Choosing moments to bound the energy of a 12-site piece of the triangular lattice in the Hubbard model

The sites, with one orbital each, lie on a triangular grid:

   1           2   3
 4   5   6       7   8
   9      10  11
        12

The 15 nearest-neighbour bonds are 2–3, 4–5–6, 7–8, 10–11, 1–4, 1–5, 2–7, 3–7, 3–8, 4–9, 5–9, 6–10, 7–11 and 10–12. The Hamiltonian is H = −t Σ hᵢⱼ + U Σ nᵢ↑nᵢ↓, where hᵢⱼ = Σσ (c†ᵢσ cⱼσ + h.c.) hops along a bond. Here t = −1 and U = 4, so energies are in units of |t|.

E₀ is the lowest energy of this finite lattice model with 11 electrons. Which of nine families of constraints raise a lower bound on it most cheaply?

Bounds are rounded outwards (lower ones down, upper ones up). Unless stated otherwise, gaps and percentages come from the printed numbers.

The one-electron levels are −2.102, −1.749, −1.474, −1.271, −1, 0 (twice), 0.139, 0.335, 1.695, 2.686 and 2.742, so 11 free electrons leave an open shell, with one in the two orbitals at 0, at a total of −15.19. With the interaction, the best determinant found gives E₀ ≤ −6.888, and a Lanczos vector of spin 1/2 over 731,808 determinants gives E₀ ≤ −8.139. Their difference, 1.251, serves as the correlation energy.

A ground state chosen with total Sᶻ = ½ makes the matrix ⟨A†B⟩ positive semidefinite for A, B in any list of operators, and has ⟨A†(Σnᵢ − 11)⟩ = ⟨A†(Sᶻ − ½)⟩ = 0, so the least ⟨H⟩ under these conditions is a lower bound. The first list has 1, cᵢσ, nᵢ, nᵢ↑nᵢ↓, cᵢ↑cᵢ↓, the spins Sᵢ and their adjoints. Averaging over the eight permutations of the sites that preserve H leaves 341 unknown moments, and the bound is −14.912. No state has the optimal moments found. They make site 10 empty, single and double with probabilities p₀ = 0.000, p₁ = 1.000 and p₂ = 0.000, for which Cauchy–Schwarz limits √(⟨h₆,₁₀⟩² + ⟨h₁₀,₁₁⟩² + ⟨h₁₀,₁₂⟩²) to √(8p₁)(√p₀ + √p₂) = 0.00, yet they have √(0.908² + 0.908² + 1.512²) = 1.98.

At site 3 the equations of motion are
  [c₃↑, H] = c₂↑ + c₇↑ + c₈↑ + 4n₃↓c₃↑,
  [n₃↓c₃↑, H] = 4n₃↓c₃↑ + (n₃↓c₂↑ − S⁻₃c₂↓ + c†₂↓c₃↑c₃↓) + (n₃↓c₇↑ − S⁻₃c₇↓ + c†₇↓c₃↑c₃↓) + (n₃↓c₈↑ − S⁻₃c₈↓ + c†₈↓c₃↑c₃↓).
They suggest some of these nine candidates, each taken together with adjoints, spin-rotated images and i ↔ j:
- Hubbard operators: nᵢ↓cᵢ↑ on the 12 sites
- spin-flip hops: c†ᵢ↑cⱼ↓ on the 15 bonds
- singlet pairs: cᵢ↑cⱼ↓ − cᵢ↓cⱼ↑ on the 15 bonds
- spin-dressed electrons: Sᶻᵢcⱼ↑ + S⁻ᵢcⱼ↓ on the 15 bonds
- pair-dressed holes: c†ⱼ↓cᵢ↑cᵢ↓ on the 15 bonds
- spin-3/2 operators: S⁺ᵢcⱼ↓ on the 15 bonds
- exchange operators: Sᵢ·Sⱼ on the 15 bonds
- distant spin dressings: Sᶻᵢcₖ↑ + S⁻ᵢcₖ↓ on the 13 pairs i, k two bonds apart
- two-site density matrices: ρ ⪰ 0 on the 15 bonds

Each round tries every candidate left. The table gives the share of the remaining gap that it closes, and in brackets the moments that it adds. Of those that close at least 2% and a third of the round's largest share, the best per added moment is kept. A row ends when its family is kept, and too large means over 3500 moments. We stop after six rounds. Figures for sets whose bounds aren't printed use unrounded values.

candidate | round 1 | round 2 | round 3 | round 4 | round 5 | round 6
Hubbard operators | 73% (146) | 64% (110)
spin-flip hops | 1% (431) | 18% (407) | 3% (407) | 2% (373) | 0.2% (343) | too large
singlet pairs | 36% (91) | 23% (79) | 0% (79) | 0% (79) | 0% (79) | 7% (55)
spin-dressed electrons | 0% (474) | 27% (438) | 50% (616)
pair-dressed holes | 35% (427) | 11% (403) | 7% (587) | 21% (944) | 16% (1254)
spin-3/2 operators | 0% (700) | 6% (670) | 3% (848) | 15% (1058) | 5% (1321) | too large
exchange operators | 0% (168) | 1% (168) | 0.1% (168) | 0.2% (162) | 0.2% (138) | 0.3% (138)
distant spin dressings | 0% (402) | 13% (402) | 31% (530) | 33% (937)
two-site density matrices | 32% (36)

round | added | moments | largest block | seconds for the kept set | E₀ ≥ | gap/correlation energy
1 | two-site density matrices | 377 | 17 | 0.2 | −12.764 | 370%
2 | Hubbard operators | 487 | 17 | 0.3 | −9.794 | 132%
3 | spin-dressed electrons | 1103 | 24 | 1.2 | −8.974 | 67%
4 | distant spin dressings | 2040 | 34 | 4.4 | −8.702 | 45%
5 | pair-dressed holes | 3294 | 46 | 13 | −8.614 | 38%
6 | singlet pairs | 3349 | 46 | 14 | −8.581 | 35%

The spin-dressed electrons work together with the two-site density matrices: they raise the bound by under 0.001 in round 1, but by 1.243 in round 2. Once the two-site density matrices are in, the gain from pair-dressed holes falls from 2.372 to 0.522. Leaving one family out of the final set multiplies its gap by 1.03 (two-site density matrices), 1.86 (Hubbard operators), 2.3 (spin-dressed electrons), 1.38 (distant spin dressings), 1.27 (pair-dressed holes) and 1.07 (singlet pairs).

Here are some uncertified moments of the optima found, beside the symmetry-averaged trial state's. Some spin correlations are left out.

moment | round 1 | round 2 | round 6 | trial state
⟨n₁⟩ | 0.868 | 0.947 | 0.906 | 0.889
⟨n₃⟩ | 0.948 | 0.948 | 0.942 | 0.945
⟨n₅⟩ | 0.971 | 0.907 | 0.936 | 0.942
⟨n₆⟩ | 0.914 | 0.852 | 0.879 | 0.886
⟨n₁₀⟩ | 0.961 | 0.858 | 0.922 | 0.946
⟨n₁↑n₁↓⟩ | 0.018 | 0.048 | 0.051 | 0.059
⟨n₃↑n₃↓⟩ | 0.047 | 0.077 | 0.087 | 0.104
⟨n₅↑n₅↓⟩ | 0.056 | 0.091 | 0.103 | 0.113
⟨n₆↑n₆↓⟩ | 0.035 | 0.050 | 0.066 | 0.070
⟨n₁₀↑n₁₀↓⟩ | 0.058 | 0.084 | 0.097 | 0.107
⟨h₁₄⟩ | −0.968 | −0.916 | −0.859 | −0.900
⟨h₁₅⟩ | −0.851 | −0.725 | −0.618 | −0.594
⟨h₃₇⟩ | −0.714 | −0.532 | −0.516 | −0.495
⟨h₅₆⟩ | −1.181 | −1.101 | −1.169 | −1.202
⟨h₆,₁₀⟩ | −1.164 | −0.929 | −0.836 | −0.744
⟨S₁·S₄⟩ | – | – | −0.240 | −0.239
⟨S₁·S₅⟩ | – | – | −0.110 | −0.097
⟨S₃·S₇⟩ | – | – | −0.003 | 0.010
⟨S₅·S₆⟩ | – | – | −0.335 | −0.365

The mean occupations per one-electron orbital, each rounded on its own, are:

level | round 1 | round 2 | round 6 | trial state
−2.102 | 1.963 | 1.895 | 1.820 | 1.829
−1.749 | 1.982 | 1.828 | 1.759 | 1.771
−1.474 | 1.899 | 1.798 | 1.708 | 1.730
−1.271 | 1.875 | 1.634 | 1.647 | 1.665
−1.000 | 1.924 | 1.376 | 1.509 | 1.514
0.000 | 0.341 | 0.703 | 0.677 | 0.622
0.139 | 0.492 | 0.566 | 0.542 | 0.506
0.335 | 0.127 | 0.364 | 0.312 | 0.342
1.695 | 0.026 | 0.057 | 0.131 | 0.166
2.686 | 0.016 | 0.042 | 0.108 | 0.118
2.742 | 0.012 | 0.034 | 0.111 | 0.113

With the multipliers checked in interval arithmetic, the families kept give −8.581 ≤ E₀ ≤ −8.139. For other values of U, here is the bracket with the first list and Hubbard operators, and the share of it that one more family closes.

U | −8 | −2 | 1 | 2 | 8 | 16
E₀ ≤ | −46.107 | −21.270 | −12.764 | −10.793 | −5.757 | −4.240
E₀ ≥ | −48.231 | −21.985 | −13.022 | −11.648 | −8.309 | −7.045
spin-flip hops | 0.2% | 0.4% | 0% | 0% | 0% | 0%
singlet pairs | 0% | 0% | 0% | 0% | 0% | <0.1%
spin-dressed electrons | 13% | 19% | 44% | 52% | 57% | 60%
pair-dressed holes | 24% | 26% | 16% | 10% | 3% | 2%
spin-3/2 operators | 0.3% | 1% | 3% | 1% | 0.3% | 0.3%
exchange operators | 0% | 0% | 0% | 0% | 0% | 0%
distant spin dressings | 8% | 19% | 46% | 43% | 23% | 20%
two-site density matrices | 18% | 4% | 1% | 2% | 29% | 54%